Bosons with three-body repulsion on the honeycomb lattice at filling 1

Each site of the infinite honeycomb lattice holds any number of bosons, n = b†b. A site has 3 neighbours.
H = −Σ_⟨ij⟩ K_ij + Σ u_i, with K_ij = b_i†b_j + h.c. and u = (2/3)n(n − 1)(n − 2).
Bound e, the lowest energy per site at mean density ⟨n⟩ = 1.

Bounds and percentage ranges are rounded outwards (lower ends down, upper ends up). Gaps and other percentages come from the printed numbers.

Anderson's bound writes H as a sum of overlapping cluster Hamiltonians h, each at least its lowest level. A chemical potential handles the density: replacing u by v = u + 2.3n shifts e by 2.3. Each h conserves N = Σ n, so small N can be diagonalized (levels at or near the minimum are rounded down, to certified floors). For the tail of large N, h is bounded by a sum of one-site floors, since ±K_ij ≤ n_i + n_j.
A bond has h = −K₁₂ + (1/3)(v₁ + v₂). On |1, 1⟩, |2, 0⟩ (symmetrized) it is [23/15, −2; −2, 23/15]. For N = 0…4 the lowest levels are 0, −0.233, −0.4667, −0.437, 0.005. For whole n the floor is (2/9)n³ − (2/3)n² + (19/90)n ≥ n − 37/15 on each end, so h ≥ N − 74/15, which is at least 0.0666 from N = 5 on. So e ≥ −2.3 + 3/2 × (−0.4667) ≥ −3.001.

For the star of bonds around a site, let h be 0.58u + 1.19n at the centre, plus the mean of 0.42u + 1.22n − 1.5K over its 3 neighbours. For N = 0…9 the lowest levels are 0, −0.152, −0.304, −0.404, −0.4328, −0.38, −0.231, 0.037, 0.458, 1.071. For whole n the floor is (29/75)n³ − 1.16n² + (139/300)n ≥ 0.6n − 1.82 on the centre and (7/75)n³ − 0.28n² + (7/75)n ≥ 0.6n − 1.52 on each of 3 tips, so h ≥ 0.6N − 6.38, which is at least −0.38 from N = 10 on. The stars add up to H with u replaced by u + 2.41n, so e ≥ −2.41 − 0.4328 ≥ −2.843.

Trial states bound e from above. The best Gutzwiller product of one-site states that was found has probabilities P(0), P(1), … ≈ 0.309, 0.423, 0.229, 0.037, 0.002, <0.001, … with |⟨b⟩| = 0.98. From its unrounded amplitudes, on-site energy 0.179 and hopping −2.872 give e ≤ −2.693. Products of clusters of 2 sites, holding 1/3 of the bonds, give −2.703. Those of 4 sites, holding 1/2 of the bonds, give −2.709.

In the table, a cluster's bonds first have equal weights within a class, each with its share of its ends. Then each u, n and bond gets its own weight. The chemical potential is optimized for every entry. Sectors up to the listed N are certified one by one, on symmetric states, which hold the lowest level by Perron–Frobenius. A double star is a bond and every bond that touches it. Gaps from the reweighted bounds to −2.709 are relative to T = 2.88, the size of the hopping energy in the cluster product.
clusters | sites | N ≤ | states in the largest sector | e ≥ (equal) | e ≥ (reweighted) | gap | seconds
bonds | 2 | 24 | 13 | −3.001 | −3.001 | 10% | 0.06
stars | 4 | 10 | 67 | −2.844 | −2.843 | 4.7% | 0.1
double stars | 6 | 15 | 2508 | −2.807 | −2.801 | 3.2% | 1
hexagons | 6 | 15 | 1353 | −2.811 | −2.811 | 3.5% | 0.3

Once averaged over the lattice's symmetries, a state has the same ⟨n⟩, ⟨u⟩ and ⟨K⟩ throughout each class, and reweighting exploits that. The optimum of the equally weighted double stars has these uncertified averages:
part | averages | its best share of the class's u or K
α: 2 sites of degree 3 | ⟨n⟩ = 1.00, ⟨u⟩ = 0.128 | 0.73
β: 4 sites of degree 1 | ⟨n⟩ = 1.00, ⟨u⟩ = 0.103 | 0.27
1 bond α–α | ⟨K⟩ = 1.91 | 0.36
4 bonds α–β | ⟨K⟩ = 1.96 | 0.64
After reweighting, ⟨u⟩ = 0.123 on sites and ⟨K⟩ = 1.95 on bonds. Leaving the weights of n, of u or of the bonds unoptimized gives −2.803, −2.803 or −2.807. With all weights free, also making equivalent sites agree on every P(n) up to n = 4 gives −2.800. At the reweighted optimum (−2.801) the 6-site cluster has N = 6, and P(n) ≈ 0.291, 0.448, 0.232, 0.028, 0.001, <0.001, … on a site of degree 3, against 0.305, 0.428, 0.230, 0.035, 0.002, <0.001, … in the cluster product. Thus −2.800 ≤ e ≤ −2.709, and the Gutzwiller bound is too high by 0.55% to 3.8% of T.

With the hopping scaled by s, using reweighted double stars:
s | e ≥ | Gutzwiller e ≤ | its largest |⟨b⟩|
1/4 | −0.654 | −0.606 | 0.93
1/2 | −1.354 | −1.279 | 0.96
3/4 | −2.073 | −1.979 | 0.97
5/4 | −3.534 | −3.414 | 0.98
3/2 | −4.270 | −4.141 | 0.99
2 | −5.750 | −5.605 | 0.99
As e is concave in s, the true hopping energy at s = 1 is at least (−5.75 + 2.709)/1 = −3.041 and at most (−2.709 + 0.654)/0.75 = −2.74.